A one-dimensional mixture of five Bose gases with contact repulsion

Spinless particles fill an infinite line, with ħ = 1, total density 1 and pair potentials λc δ(x − x′). We bound the ground-state energy per particle, E, at λ = 0.05, 0.1, 0.5 and 10.

Species | Density | Mass | c with A | c with B | c with C | c with D | c with E
A (boson) | 0.3 | 1 | 3 | 2 | 4 | 1 | 1
B (boson) | 0.1 | 1 | 2 | 8 | 1 | 0 | 1
C (boson) | 0.1 | 1 | 4 | 1 | 3 | 1 | 0
D (boson) | 0.2 | 1 | 1 | 0 | 1 | 2 | 2
E (boson) | 0.3 | 1 | 1 | 1 | 0 | 2 | 2

Bounds on E and e(γ) are rounded outwards (lower ones down, upper ones up). Gaps come from the printed numbers.

A Lieb–Liniger gas of density n, inverse mass μ and coupling g has the energy density μn³e(γ)/2, with γ = g/(μn). Here e rises from γ at weak coupling to π²/3, and is enclosed from its integral equation, at the unrounded γ. The lowest state of any symmetry is bosonic, so this is a lower bound for any set of species that share μ and g. Split H into such pieces, where the μ's of those that hold a species add to at most its 1/mass, and the g's of those that hold a pair to at most its λc. The pieces' energies add to a lower bound.

λ | Piece | n | μ | g | γ | e(γ) ≥ | Energy
0.05 | ABC | 0.5 | 0.27 | 0.05 | 0.370 | 0.2835 | 0.00478
0.05 | ABE | 0.7 | 0.36 | 0.05 | 0.198 | 0.1634 | 0.01009
0.05 | ACD | 0.6 | 0.363 | 0.05 | 0.230 | 0.1862 | 0.00730
0.05 | DE | 0.5 | 0.637 | 0.05 | 0.157 | 0.1321 | 0.00526
0.05 | B | 0.1 | 0.37 | 0.3 | 8.11 | 2.156 | 0.00040
0.05 | C | 0.1 | 0.367 | 0.05 | 1.36 | 0.8048 | 0.00015
So E ≥ 0.0279. Unused coupling: AC 0.1, DE 0.05.
0.1 | ABC | 0.5 | 0.28 | 0.1 | 0.714 | 0.4906 | 0.00859
0.1 | ABE | 0.7 | 0.36 | 0.1 | 0.397 | 0.3008 | 0.01857
0.1 | ACD | 0.6 | 0.36 | 0.1 | 0.463 | 0.3430 | 0.01334
0.1 | DE | 0.5 | 0.638 | 0.1 | 0.313 | 0.2453 | 0.00978
0.1 | B | 0.1 | 0.36 | 0.6 | 16.7 | 2.630 | 0.00047
0.1 | C | 0.1 | 0.36 | 0.1 | 2.78 | 1.292 | 0.00023
So E ≥ 0.0509. Unused coupling: AC 0.2, DE 0.1.
0.5 | ABC | 0.5 | 0.27 | 0.5 | 3.70 | 1.521 | 0.0257
0.5 | ABE | 0.7 | 0.37 | 0.5 | 1.93 | 1.025 | 0.0650
0.5 | ACD | 0.6 | 0.36 | 0.5 | 2.31 | 1.154 | 0.0449
0.5 | DE | 0.5 | 0.63 | 0.5 | 1.59 | 0.8973 | 0.0353
0.5 | B | 0.1 | 0.36 | 3 | 83.3 | 3.137 | 0.0006
0.5 | C | 0.1 | 0.37 | 0.5 | 13.5 | 2.509 | 0.0005
So E ≥ 0.172. Unused coupling: AC 1, DE 0.5.
10 | ADE | 0.8 | 1 | 10 | 12.5 | 2.461 | 0.6300
10 | BC | 0.2 | 1 | 10 | 50.0 | 3.042 | 0.0122
So E ≥ 0.642. Unused coupling: AA 20, AB 20, AC 40, BB 70, BE 10, CC 20, CD 10, DD 10, DE 10, EE 10.

From above, a group of species shares one Lieb–Liniger wavefunction, with μ averaged over its particles and g over its pairs. Groups that overlap are independent, and add the mean field λc n n′ for each two of their species. Separate domains divide the line; n is then the density inside one, and its energy is weighted by its share.

λ | Group | Domain (share) | n | μ | g | γ | e(γ) ≤ | Energy
0.05 | A | 1 (0.64) | 15/32 | 1 | 0.15 | 0.320 | 0.2498 | 0.00823
0.05 | B | 1 (0.64) | 5/32 | 1 | 0.4 | 2.56 | 1.230 | 0.00150
0.05 | D | 1 (0.64) | 5/16 | 1 | 0.1 | 0.320 | 0.2498 | 0.00244
0.05 | C | 2 (0.36) | 5/18 | 1 | 0.15 | 0.540 | 0.3903 | 0.00151
0.05 | E | 2 (0.36) | 5/6 | 1 | 0.1 | 0.120 | 0.1033 | 0.01076
Mean field adds 0.00938, so E ≤ 0.0339.
0.1 | A | 1 (0.64) | 15/32 | 1 | 0.3 | 0.640 | 0.4490 | 0.01480
0.1 | B | 1 (0.64) | 5/32 | 1 | 0.8 | 5.12 | 1.789 | 0.00218
0.1 | D | 1 (0.64) | 5/16 | 1 | 0.2 | 0.640 | 0.4490 | 0.00438
0.1 | C | 2 (0.36) | 5/18 | 1 | 0.3 | 1.08 | 0.6778 | 0.00261
0.1 | E | 2 (0.36) | 5/6 | 1 | 0.2 | 0.240 | 0.1939 | 0.02020
Mean field adds 0.01875, so E ≤ 0.0630.
0.5 | AC | 1 (0.73) | 40/73 | 1 | 27/16 | 3.08 | 1.373 | 0.0824
0.5 | E | 1 (0.73) | 30/73 | 1 | 1 | 2.43 | 1.192 | 0.0302
0.5 | B | 2 (0.27) | 10/27 | 1 | 4 | 10.8 | 2.365 | 0.0162
0.5 | D | 2 (0.27) | 20/27 | 1 | 1 | 1.35 | 0.7996 | 0.0439
Mean field adds 0.0616, so E ≤ 0.235.
10 | A | 1 (0.37) | 30/37 | 1 | 30 | 37.0 | 2.963 | 0.2922
10 | B | 2 (0.26) | 5/13 | 1 | 80 | 208 | 3.228 | 0.0239
10 | D | 2 (0.26) | 10/13 | 1 | 20 | 26.0 | 2.840 | 0.1680
10 | C | 3 (0.37) | 10/37 | 1 | 30 | 111 | 3.175 | 0.0116
10 | E | 3 (0.37) | 30/37 | 1 | 20 | 24.7 | 2.819 | 0.2780
So E ≤ 0.774.

Method | λ = 0.05 | λ = 0.1 | λ = 0.5 | λ = 10
E ≥, pieces of one species (0.04 s per λ) | 0.0111 | 0.0191 | 0.053 | 0.100
E ≥, pieces of up to two species (0.1 s) | 0.0219 | 0.0395 | 0.129 | 0.356
E ≥, pieces of up to three species (0.2 s) | 0.0279 | 0.0509 | 0.172 | 0.642
E ≥, pieces of up to four species (0.2 s) | 0.0279 | 0.0509 | 0.172 | 0.642
E ≥, pieces of up to five species (0.2 s) | 0.0279 | 0.0509 | 0.172 | 0.642
E ≤, all independent | 0.0367 | 0.0703 | 0.309 | 5.201
E ≤, one group | 0.0367 | 0.0696 | 0.277 | 1.315
E ≤, all apart | 0.0591 | 0.1096 | 0.397 | 1.416
E ≤, best grouping | 0.0339 | 0.0630 | 0.235 | 0.774
best gap/upper bound | 18% | 19% | 27% | 17%